A Bose mixture of 3 + 5 particles with masses 1 and 3

In the 3D continuum (ħ = 1), 3 bosons A of mass 1 and 5 bosons B of mass 3 attract through −g/r, with g = 1 for AA, 1 for BB and 4 for AB. Bound the lowest energy E at zero total momentum.

Final and intermediate bounds are rounded outwards (lower ones down, upper ones up). Gaps come from the printed bounds.

1. Sharing the kinetic energy. Give like pairs k = (pᵢ − pⱼ)/2, and unlike ones, with i in A, k = xpᵢ − ypⱼ, where x + y = 1. Each k is conjugate to its pair's separation, so if the kinetic energy is Σ ak², H is a sum of hydrogen atoms, each at least −g²/(4a). Let S and S′ be each species' sum of p², and ±Q its total momentum. Then Σ k² is (3S − Q²)/4 over AA, (5S′ − Q²)/4 over BB, and 5x²S + 3y²S′ + 2xyQ² over AB. Matching the kinetic energy fixes the three a. The best x below comes from a scan.
x = 1/2: (17/48)(3S − Q²)/4 + (1/48)(5S′ − Q²)/4 + (3/16)(5S/4 + 3S′/4 + Q²/2) = S/2 + S′/6,
so E ≥ −(3·1²/(17/48) + 10·1²/(1/48) + 15·4²/(3/16))/4 = −7516/17 ≥ −442.2.
x = 3/4: (1/9)(3S − Q²)/4 + (1/9)(5S′ − Q²)/4 + (4/27)(45S/16 + 3S′/16 + 3Q²/8) = S/2 + S′/6,
so E ≥ −(3·1²/(1/9) + 10·1²/(1/9) + 15·4²/(4/27))/4 = −1737/4 ≥ −434.3.
x = 0.57: (1369/4761)(3S − Q²)/4 + (265/4761)(5S′ − Q²)/4 + (2500/14283)(1.6245S + 0.5547S′ + 0.4902Q²) = S/2 + S′/6,
so E ≥ −(3·1²/(1369/4761) + 10·1²/(265/4761) + 15·4²/(2500/14283))/4 ≥ −390.4.

2. Local energy. For ψ > 0, E is at least the least Hψ/ψ (Barta). Take a product of e^(−cr) over pairs, with c = μg and μ the reduced mass. Every 1/r cancels, each pair leaves −c²/(2μ), and each angle leaves −w cos θ, with w the product of the corner's two c over its mass. Maximize each triangle's three angles together. With unit vectors eᵢ along the opposite sides, taken round the triangle, Σ wᵢ cos θᵢ = w₁w₂w₃(Σ 1/wᵢ² − |Σ eᵢ/wᵢ|²)/2. Drop the square, unless one 1/w outweighs the other two: then the maximum is on a line, the two larger w less the smallest. Here c = 1/2 for AA, 3/2 for BB and 3 for AB, and the pairs leave −3·(1/4) − 10·(3/4) − 15·6 = −393/4.
One triangle AAA: w = 1/4, 1/4, 1/4 give at most 3·(1/4)/2 = 0.375
15 triangles AAB: w = 3/2, 3/2, 3 give at most (3·(3/2)/(3/2) + 3·(3/2)/(3/2) + (3/2)·(3/2)/3)/2 = 3.375
30 triangles ABB: w = 9, 3/2, 3/2 give at most (9·(3/2)/(3/2) + 9·(3/2)/(3/2) + (3/2)·(3/2)/9)/2 = 9.125
Ten triangles BBB: w = 3/4, 3/4, 3/4 give at most 3·(3/4)/2 = 1.125
So E ≥ −393/4 − 0.375 − 15·3.375 − 30·9.125 − 10·1.125 = −1737/4 ≥ −434.3.

3. Product states. Any state bounds E from above, by −V²/(4T) after the best dilation, where V is its attraction and T its kinetic energy less the centre of mass's. N particles of mass m add N(1/m − 1/18)⟨p²⟩/2 to T. Clouds from e^(−ar) and e^(−br) have ⟨1/r₁₂⟩ = ab(a² + 3ab + b²)/(a + b)³, which is 5a/8 at a = b. For e^(−ar²/2) and e^(−br²/2) it's 2√(ab/(π(a + b))). T is 17/12 of an A's ⟨p²⟩ plus 25/36 of a B's.
With A in e^(−3r) and B in e^(−4r), T = (17/12)·9 + (25/36)·16 = 859/36 and V = 3·5·3/8 + 10·5·4/8 + 60·3·4·(3² + 3·3·4 + 4²)/7³ ≥ 158.67. So E ≤ −158.67²/(4·(859/36)) ≤ −263.7.
With A in e^(−3r²/2) and B in e^(−5r²/2), T = 1.5·((17/12)·3 + (25/36)·5) = 139/12 and V = (2/√π)(3·√(3/2) + 10·√(5/2) + 60·√(15/8)) ≥ 114.69. So E ≤ −114.69²/(4·(139/12)) ≤ −283.8.

Result: −390.4 ≤ E ≤ −283.8. Relative to the trial state's total binding, 283.8, the gaps are 55.8% (shared kinetic energy at x = 1/2), 53.0% (shared kinetic energy at x = 3/4), 37.6% (shared kinetic energy at x = 0.57) and 53.0% (local energy). Alone, each species' energy is at least −N²(N − 1)mg²/16 (Hall–Post), or −9/8 − 75/4 in all, so mixing gains at least 263.9.

Second case. 3 bosons A of mass 1 and 5 bosons B of mass 3 attract through −g/r, with g = 1 for AA, 3 for BB and 1 for AB.

1. Sharing the kinetic energy.
x = 1/2: (17/48)(3S − Q²)/4 + (1/48)(5S′ − Q²)/4 + (3/16)(5S/4 + 3S′/4 + Q²/2) = S/2 + S′/6,
so E ≥ −(3·1²/(17/48) + 10·3²/(1/48) + 15·1²/(3/16))/4 = −18736/17 ≥ −1102.2.
x = 3/4: (1/9)(3S − Q²)/4 + (1/9)(5S′ − Q²)/4 + (4/27)(45S/16 + 3S′/16 + 3Q²/8) = S/2 + S′/6,
so E ≥ −(3·1²/(1/9) + 10·3²/(1/9) + 15·1²/(4/27))/4 = −3753/16 ≥ −234.6.
x = 0.8: (98/1587)(3S − Q²)/4 + (190/1587)(5S′ − Q²)/4 + (75/529)(3.2S + 0.12S′ + 0.32Q²) = S/2 + S′/6,
so E ≥ −(3·1²/(98/1587) + 10·3²/(190/1587) + 15·1²/(75/529))/4 ≥ −226.6.

2. Local energy. Here c = 1/2 for AA, 9/2 for BB and 3/4 for AB, and the pairs leave −3·(1/4) − 10·(27/4) − 15·(3/8) = −591/8.
One triangle AAA: w = 1/4, 1/4, 1/4 give at most 3·(1/4)/2 = 0.375
15 triangles AAB: w = 3/8, 3/8, 3/16 give at most 3/8 + 3/8 − 3/16 = 0.5625
30 triangles ABB: w = 9/16, 9/8, 9/8 give at most 9/8 + 9/8 − 9/16 ≤ 1.688
Ten triangles BBB: w = 27/4, 27/4, 27/4 give at most 3·(27/4)/2 ≤ 10.13
So E ≥ −591/8 − 0.375 − 15·0.5625 − 30·1.688 − 10·10.13 ≥ −234.7.

3. Product states. T is 17/12 of an A's ⟨p²⟩ plus 25/36 of a B's.
With A in e^(−r) and B in e^(−3r), T = 17/12 + (25/36)·9 = 23/3 and V = 3·5·1/8 + 30·5·3/8 + 15·3·(1² + 3·3 + 3²)/4³ ≥ 71.484. So E ≤ −71.484²/(4·(23/3)) ≤ −166.6.
With A in e^(−r²/2) and B in e^(−9r²/2), T = 1.5·(17/12 + (25/36)·9) = 23/2 and V = (2/√π)(3·√(1/2) + 30·√(9/2) + 15·√0.9) ≥ 90.260. So E ≤ −90.260²/(4·(23/2)) ≤ −177.1.

Result: −226.6 ≤ E ≤ −177.1. Relative to the trial state's total binding, 177.1, the gaps are 522% (shared kinetic energy at x = 1/2), 32.5% (shared kinetic energy at x = 3/4), 28.0% (shared kinetic energy at x = 0.8) and 32.5% (local energy). Alone, each species' energy is at least −N²(N − 1)mg²/16 (Hall–Post), or −9/8 − 675/4 in all, so mixing gains at least 7.2.

Third case. 3 bosons A of mass 1 and 5 bosons B of mass 3 attract through −g/r, with g = 2 for AA, 3 for BB and 4 for AB.

1. Sharing the kinetic energy.
x = 1/2: (17/48)(3S − Q²)/4 + (1/48)(5S′ − Q²)/4 + (3/16)(5S/4 + 3S′/4 + Q²/2) = S/2 + S′/6,
so E ≥ −(3·2²/(17/48) + 10·3²/(1/48) + 15·4²/(3/16))/4 = −23944/17 ≥ −1408.5.
x = 3/4: (1/9)(3S − Q²)/4 + (1/9)(5S′ − Q²)/4 + (4/27)(45S/16 + 3S′/16 + 3Q²/8) = S/2 + S′/6,
so E ≥ −(3·2²/(1/9) + 10·3²/(1/9) + 15·4²/(4/27))/4 = −634.5.
x = 0.7: (233/1452)(3S − Q²)/4 + (145/1452)(5S′ − Q²)/4 + (75/484)(2.45S + 0.27S′ + 0.42Q²) = S/2 + S′/6,
so E ≥ −(3·2²/(233/1452) + 10·3²/(145/1452) + 15·4²/(75/484))/4 ≥ −631.3.

2. Local energy. Here c = 1 for AA, 9/2 for BB and 3 for AB, and the pairs leave −3 − 10·(27/4) − 15·6 = −321/2.
One triangle AAA: w = 1, 1, 1 give at most 3·1/2 = 1.5
15 triangles AAB: w = 3, 3, 3 give at most 3·3/2 = 4.5
30 triangles ABB: w = 9, 9/2, 9/2 give at most (9·(9/2)/(9/2) + 9·(9/2)/(9/2) + (9/2)·(9/2)/9)/2 ≤ 10.13
Ten triangles BBB: w = 27/4, 27/4, 27/4 give at most 3·(27/4)/2 ≤ 10.13
So E ≥ −321/2 − 1.5 − 15·4.5 − 30·10.13 − 10·10.13 = −634.7.

3. Product states. T is 17/12 of an A's ⟨p²⟩ plus 25/36 of a B's.
With A in e^(−3r) and B in e^(−5r), T = (17/12)·9 + (25/36)·25 = 271/9 and V = 6·5·3/8 + 30·5·5/8 + 60·3·5·(3² + 3·3·5 + 5²)/8³ ≥ 243.86. So E ≤ −243.86²/(4·(271/9)) ≤ −493.7.
With A in e^(−r²) and B in e^(−5r²/2), T = 1.5·((17/12)·2 + (25/36)·5) = 227/24 and V = (2/√π)(6·√1 + 30·√(5/2) + 60·√(10/7)) ≥ 141.21. So E ≤ −141.21²/(4·(227/24)) ≤ −527.0.

Result: −631.3 ≤ E ≤ −527.0. Relative to the trial state's total binding, 527.0, the gaps are 167% (shared kinetic energy at x = 1/2), 20.4% (shared kinetic energy at x = 3/4), 19.8% (shared kinetic energy at x = 0.7) and 20.4% (local energy). Alone, each species' energy is at least −N²(N − 1)mg²/16 (Hall–Post), or −9/2 − 675/4 in all, so mixing gains at least 353.7.